Nucleation of superconductivity in a film in a reversing magnetic field

The linearized Ginzburg–Landau operator H = −∂²/∂x² + (−i∂/∂y − A(x))² + V(x) acts in the continuum strip, with ψ = 0 at x = 0 and ∂ψ/∂x = 0 at x = 1. The field B = A′ is 2 for 0 < x < 0.5 and −0.5 for 0.5 < x < 1, and A(0) = 0. V is 0.5 for 0.5 < x < 1, and otherwise 0. Enclose E, the bottom of the spectrum.

Bounds are rounded outwards (lower ones down, upper ones up), and the parabolas' minima are rounded down. Gaps come from the printed numbers.

Here A = 2x and −½x + 1.25 in turn. For ψ = e^(iky)f(x), the potential for f is (A − k)² + V, with lowest level E(k).

From above, take f = 2x − x² on 0 < x < 1.
x | ∫f² | ∫f′² | ∫Af² | ∫A²f²
0 to 0.5 | 53/480 | 7/6 | 77/960 | 211/3360
0.5 to 1 | 203/480 | 1/6 | 1403/3840 | 17081/53760
The best k is ⟨A⟩ ≈ 0.83545, with energy 2.5000 + 0.7135 − 0.6980 + 0.3965 (the last from V), so E ≤ 2.912.

A ranges from 0 to 1, and beyond those k the potential only rises. In between, E(k) − k² is a minimum of functions linear in k, so it's concave and lies above its chords. Fine step potentials bound E(k) at each node:
k | E(k) ≥ | parabola below E back to the last node (rounded) | its minimum
0 | 3.591 | – | –
1 | 2.914 | k² − 1.6770k + 3.5910 | 2.887 at 0.84
The weakest stretch, 0 to 1, gives E ≥ 2.887.

Finite elements at k = 0.839 give E ≤ 2.888775. Adding nodes where the bound is weakest, with each E(k) bounded to five places:
nodes | weakest k | lower | gap/max abs(B) | seconds
2 | 0.84 | 2.88861 | 8.3e-5 | 0.02
3 | 0.84 | 2.888751 | 1.2e-5 | 0.03
With 3 nodes, the parabolas stay above the unrounded upper bound outside [0.8, 1], so any minimizing k lies there.

At k = 0.839, ⟨x⟩ ≈ 0.70, ⟨(A − k)²⟩ ≈ 0.0135 and E″ ≈ 2.0, and the regions hold 0.1864 and 0.8136 of the state (uncertified).